Three charges in a plane, odd under reflection: a lower bound from the local energy, built term by term

Particles 1 and 2 move in the xy plane with masses 1 and 4 and charges −1 and −1, around a fixed particle 3 of charge 2. The distances of 1 and 2 from 3 are a and b, and from each other u. Throughout, ∇² stands for Σ∇ᵢ²/mᵢ and ∇f·∇g for Σ∇ᵢf·∇ᵢg/mᵢ, summed over the moving particles. E is the lowest level with orbital angular momentum 0 whose spatial wave function is odd under y → −y. In units with ħ = 1, in which the Coulomb energy of unit charges at unit distance is 1,
  H = −∇²/2 + V, with V = −2/a − 2/b + 1/u.
A large variational calculation gives E ≈ −3.78859 (computed), and the continuum for this symmetry starts at −32/9 (the symmetry rules out s orbitals). The task is to prove a lower bound without a basis set.

The configurations are |a − b| ≤ u ≤ a + b. The cosines of the triangle's angles at 1, 2 and 3 are c₁ = (a² + u² − b²)/(2au), c₂ = (b² + u² − a²)/(2bu) and c = (a² + b² − u²)/(2ab). The Cartesian coordinates x₁, y₁, x₂, y₂ are measured from 3. The lowest state is unique and has no nodes beyond those that its symmetry forces, so it is χ times a function of a, b and u, where χ = x₁y₂ − y₁x₂. As ∇²χ = 0, ∇²(χf) = χΔf, where Δf = ∇²f + 2∇χ·∇f/χ. Then
  |∇a|² = 1, |∇b|² = 1/4, |∇u|² = 5/4, ∇a·∇b = 0, ∇a·∇u = c₁, ∇b·∇u = c₂/4, Δa = 3/a, Δb = 3/(4b), Δu = 15/(4u).

The local energy of φ = χ exp(−S) is
  W = Hφ/φ = V + ΔS/2 − |∇S|²/2.
For any state ψ of this form, integration by parts gives ⟨ψ|H − W|ψ⟩ = ∫|∇ψ − ψ∇φ/φ|²/2 ≥ 0, so E ≥ inf W (Barta's inequality). Here S must be finite inside the region. It may have cusps, but no kink across a surface, which would add a delta function to W. W is concave in the coefficients of S, so optimizing them is a convex problem with one constraint for each configuration, and only a few constraints are active. Adding a multiple of f to S changes W at the rate Δf/2 − ∇S·∇f. It can raise the best bound by at most its coefficient times the sum of these rates, weighted by the active constraints' Lagrange multipliers. Limits are for ε → 0⁺. Where W diverges, the constraint is that its leading coefficient is not negative, and the rates are those of that coefficient. The rates use the printed coefficients. Multipliers and optimized values are only computed. The multipliers add up to 1, apart from those where W diverges, and negligible ones are left out. “Proved” means that W ≥ the bound, with its denominators cleared, was verified rigorously for all configurations by Bernstein subdivision. Proved bounds are rounded down, and the gaps and their percentages come from the bounds and E as printed.

Start with S = αa + βb + γu, for which
  W = (3α − 4)/(2a) + (3β − 16)/(8b) + (15γ + 8)/(8u) − α²/2 − β²/8 − 5γ²/8 − αγc₁ − βγc₂/4.
With γ = 0, β = 5.34 and α = 1.34, E ≥ −4.47 is proved, which leaves a gap of 0.68 to the computed E.
At the optimum, the active constraints are:
  (1) a = 1/ε + 1, b = 1, u = 1/ε (particle 1 far away, in line on the same side of 3): W → −α²/2 − αγ − β²/8 + βγ/4 − 5γ²/8 + 3β/8 − 2, multiplier 1
  (2) a = 1 + ε, b = ε, u = 1 (particle 2 at 3, in line on the same side of 3): εW → 3β/8 − 2, multiplier 2.6
  (3) a = ε, b = 1 + ε, u = 1 (particle 1 at 3, in line on the same side of 3): εW → 3α/2 − 2, multiplier 0.89
Constraint (1) lies on a = 1/ε + ℓ, b = ℓ, u = 1/ε for some ℓ, where
  W → (3β − 16)/(8ℓ) − (α + γ)²/2 − (β − γ)²/8.

Each new term comes from a scan of simple ones, with constants sized from the variational wave function. Every candidate in turn is added, with all the coefficients roughly optimized, and one is picked by how much of the gap it closes, with a penalty for a long Δf. The other candidates shown are sampled afterwards, favouring those that gain, but leaving out any that beat it or nearly tie. Pairs of the candidates shown are tried too, though some may be skipped. A pair is kept only if it looks clearly better than those tried that include the term picked and have no tiny coefficient. The search also tries dropping a term that it added earlier, or changing any constant in it. These tries are reported only when they are adopted.

Round 1. About 180 candidates are tried for a term δf, including these:
  f = 1/(2 + a + b + u), Δf = −3/(a(2 + a + b + u)²) − 3/(4b(2 + a + b + u)²) − 15/(4u(2 + a + b + u)²) + (5 + 4c₁ + c₂)/(2 + a + b + u)³.
  f = b²/(1 + b), Δf = 2/(1 + b) − 7b/(4(1 + b)²) + b²/(2(1 + b)³).
  f = ab/(a + b), Δf = (3a⁴ + a³b + 4ab³ + 12b⁴)/(4ab(a + b)³).
One more from the sample is left out, because its weighted sum of rates is unreliable.
With all the coefficients optimized again:
  f | rates at (1), (2), (3) | weighted sum | best δ | bound
  1/(2 + a + b + u) | 0, −0.023, −0.094 | −0.14 | no gain (meaning under about 1% of what is left to gain)
  b²/(1 + b) | −0.69, 0, 0 | −0.69 | no gain
  ab/(a + b) | −0.96, 0.38, 1.5 | 1.4 | 0.44 | −4.07
Keep ab/(a + b), so that S = αa + βb + γu + δab/(a + b).
With δ = 0.4, γ = 0, β = 4.934 and α = 1.03, E ≥ −4.09 is proved, which leaves a gap of 0.30.
At the optimum, the active constraints are:
  (1) a = 1/ε² + 1/ε, b = 1/ε, u = 1/ε² (both far away, in line on the same side of 3): W → −α²/2 − αγ − β²/8 + βγ/4 − βδ/4 − 5γ²/8 + γδ/4 − δ²/8, multiplier 0.66
  (2) a = 1/ε², b = 1/ε, u = 1/ε² + 1/ε (both far away, in line on opposite sides of 3): W → −α²/2 − αγ − β²/8 − βγ/4 − βδ/4 − 5γ²/8 − γδ/4 − δ²/8, multiplier 0.34
  (3) a = 1 + ε, b = ε, u = 1 (particle 2 at 3, in line on the same side of 3): εW → 3β/8 + 3δ/8 − 2, multiplier 2.9
  (4) a = 0.9ε, b = ε, u = 1.9ε (both at 3, in line on opposite sides of 3): the coefficient of 1/ε in W, multiplier 0.61

Round 2. About 180 candidates are tried for a term ηf, including these:
  f = ab/(1 + a + b)², Δf = 3a/(4b(1 + a + b)²) + 3b/(a(1 + a + b)²) − 5a/(2(1 + a + b)³) − 10b/(1 + a + b)³ + 15ab/(2(1 + a + b)⁴).
  f = b²/(0.1 + b), Δf = 2/(0.1 + b) − 7b/(4(0.1 + b)²) + b²/(2(0.1 + b)³).
  f = (b − u)²/(10 + b + u)², Δf = 3(b − u)/(2b(10 + b + u)²) − 15(b − u)/(2u(10 + b + u)²) + (3 − c₂)/(10 + b + u)² − 3(b − u)²/(2b(10 + b + u)³) − 15(b − u)²/(2u(10 + b + u)³) + 8(b − u)/(10 + b + u)³ + 3(3 + c₂)(b − u)²/(10 + b + u)⁴.
  f = 1/(3 + a + b), Δf = −3/(a(3 + a + b)²) − 3/(4b(3 + a + b)²) + 5/(2(3 + a + b)³).
  f = ln(3 + a), Δf = 3/(a(3 + a)) − 1/(3 + a)².
Two more from the sample are left out, because their weighted sums of rates are unreliable.
With all the coefficients optimized again:
  f | rates at (1), (2), (3), (4) | weighted sum | best η | bound
  ab/(1 + a + b)² | 0, 0, 0.094, 0 | 0.27 | no gain
  b²/(0.1 + b) | −1.3, −1.3, 0, 0 | −1.3 | −0.26 | −4.060
  (b − u)²/(10 + b + u)² | 0, 0, −0.0068, 0 | −0.020 | no gain
  1/(3 + a + b) | 0, 0, −0.023, −0.23 | −0.21 | −2.8 | −3.903
  ln(3 + a) | 0, 0, 0, 0.56 | 0.34 | 0.94 | −3.916
Keep 1/(3 + a + b), so that S = αa + βb + γu + δab/(a + b) + η/(3 + a + b).
With η = −3, δ = 0.6, γ = −0.03, β = 4.74 and α = 0.79, E ≥ −3.907 is proved, which leaves a gap of 0.12.
At the optimum, the active constraints are:
  (1) a = 5.66, b = 0.23, u = 5.43 (in line on the same side of 3): multiplier 0.5
  (2) a = 1.19, b = 0.32, u = 1.51 (in line on opposite sides of 3): multiplier 0.35
  (3) a = 0.6, b = 0.5, u = 1.1 (in line on opposite sides of 3): multiplier 0.13
  (4) a = 1/ε² + 1/ε, b = 1/ε, u = 1/ε² (both far away, in line on the same side of 3): W → −α²/2 − αγ − β²/8 + βγ/4 − βδ/4 − 5γ²/8 + γδ/4 − δ²/8, multiplier 0.02

Round 3. About 180 candidates are tried for a term ζf, including these:
  f = 1/(5 + a + b + u), Δf = −3/(a(5 + a + b + u)²) − 3/(4b(5 + a + b + u)²) − 15/(4u(5 + a + b + u)²) + (5 + 4c₁ + c₂)/(5 + a + b + u)³.
  f = a²/(2 + a + b + u), Δf = 8/(2 + a + b + u) − 3a²/(4b(2 + a + b + u)²) − 15a²/(4u(2 + a + b + u)²) − a(7 + 4c₁)/(2 + a + b + u)² + a²(5 + 4c₁ + c₂)/(2 + a + b + u)³.
  f = (a − b)²/(1 + u), Δf = 6(a − b)/(a(1 + u)) − 3(a − b)/(2b(1 + u)) + 5/(2(1 + u)) − 15(a − b)²/(4u(1 + u)²) + (a − b)(c₂ − 4c₁)/(1 + u)² + 5(a − b)²/(2(1 + u)³).
  f = a²/(5 + a + b + u), Δf = 8/(5 + a + b + u) − 3a²/(4b(5 + a + b + u)²) − 15a²/(4u(5 + a + b + u)²) − a(7 + 4c₁)/(5 + a + b + u)² + a²(5 + 4c₁ + c₂)/(5 + a + b + u)³.
With all the coefficients optimized again:
  f | rates at (1), (2), (3), (4) | weighted sum | best ζ | bound
  1/(5 + a + b + u) | −0.0015, 0.022, 0.0077, 0 | 0.0080 | 6.4 | −3.871
  a²/(2 + a + b + u) | −0.57, 0.27, 0.53, −0.38 | −0.13 | −0.37 | −3.873
  (a − b)²/(1 + u) | −2.0, 0.79, 0.75, 0.58 | −0.61 | −0.14 | −3.852
  a²/(5 + a + b + u) | −0.44, 0.18, 0.33, −0.38 | −0.12 | −0.33 | −3.881
Keep (a − b)²/(1 + u), so that S = αa + βb + γu + δab/(a + b) + η/(3 + a + b) + ζ(a − b)²/(1 + u).
With ζ = −0.14, η = −3, δ = 0.16, γ = −0.11, β = 4.926 and α = 0.904, E ≥ −3.854 is proved, which leaves a gap of 0.065.
At the optimum, the active constraints are:
  (1) a = 2.1, b = 0.24, u = 2.06 (77° apart as seen from 3): multiplier 0.85
  (2) a = 1/ε², b = 1/ε, u = 1/ε² + 1/ε (both far away, in line on opposite sides of 3): multiplier 0.13
  (3) a = 0.46, b = 0.71, u = 1.17 (in line on opposite sides of 3): multiplier 0.02
  (4) a = ε, b = 20 + ε, u = 20 (particle 1 at 3, in line on the same side of 3): εW → 3α/2 + 3δ/2 − 20ζ/7 − 3η/1058 − 2, multiplier 0.059

Round 4. About 170 candidates are tried for a term κf, including these:
  f = ln(10 + u²), Δf = 10/(10 + u²) − 5u²/(10 + u²)².
  f = au/(a + u), Δf = (15a⁴ + 13a³u − 8ab²u + 12au³ + 12u⁴)/(4au(a + u)³).
  f = ln(30 + u²), Δf = 10/(30 + u²) − 5u²/(30 + u²)².
  f = ln(10 + b² + u²), Δf = (120 + a² + 10b² + 6u²)/(10 + b² + u²)².
  f = a²/(10 + b + u), Δf = 8/(10 + b + u) − 3a²/(4b(10 + b + u)²) − 15a²/(4u(10 + b + u)²) − 4ac₁/(10 + b + u)² + a²(3 + c₂)/(10 + b + u)³.
With all the coefficients optimized again:
  f | rates at (1), (2), (3), (4) | weighted sum | best κ | bound
  ln(10 + u²) | 0.12, 0, −0.061, 0 | 0.10 | 0.38 | −3.834
  au/(a + u) | 0.042, −0.66, 0.95, 1.5 | 0.057 | 0.29 | −3.839
  ln(30 + u²) | 0.063, 0, −0.016, 0 | 0.053 | 0.34 | −3.836
  ln(10 + b² + u²) | 0.15, 0, −0.13, 0 | 0.12 | 0.41 | −3.828
  a²/(10 + b + u) | 0.019, 2.0, 0.25, 0 | 0.28 | 0.080 | −3.842
Keep ln(10 + b² + u²), so that S = αa + βb + γu + δab/(a + b) + η/(3 + a + b) + ζ(a − b)²/(1 + u) + κ ln(10 + b² + u²).
With κ = 0.4, ζ = −0.2, η = −3.5, δ = 0.02, γ = −0.248, β = 4.95 and α = 0.93, E ≥ −3.83 is proved, which leaves a gap of 0.041.

So far, S = 0.93a + 4.95b − 0.248u + 0.02ab/(a + b) − 3.5/(3 + a + b) − 0.2(a − b)²/(1 + u) + 0.4 ln(10 + b² + u²)
gives E ≥ −3.83. The gap is 6.1% of the first one, and 18% of the binding energy. Optimized, all the terms give −3.828, and leaving out one that was added earlier would give:
  without ab/(a + b): −3.829
  without 1/(3 + a + b): −4.07
  without (a − b)²/(1 + u): −3.896

The search went further. Those steps are left out, as each gained little or was not proved, but they did lead to a better bound. The best one proved is E ≥ −3.824, which leaves a gap of 0.035, and comes from
  S = 1.01a + 4.98b − 0.225u − 3.2/(3 + a + b) − 0.2(a − b)²/(1 + u) + 0.34 ln(10 + b² + u²) − 0.14 ln(3 + a²).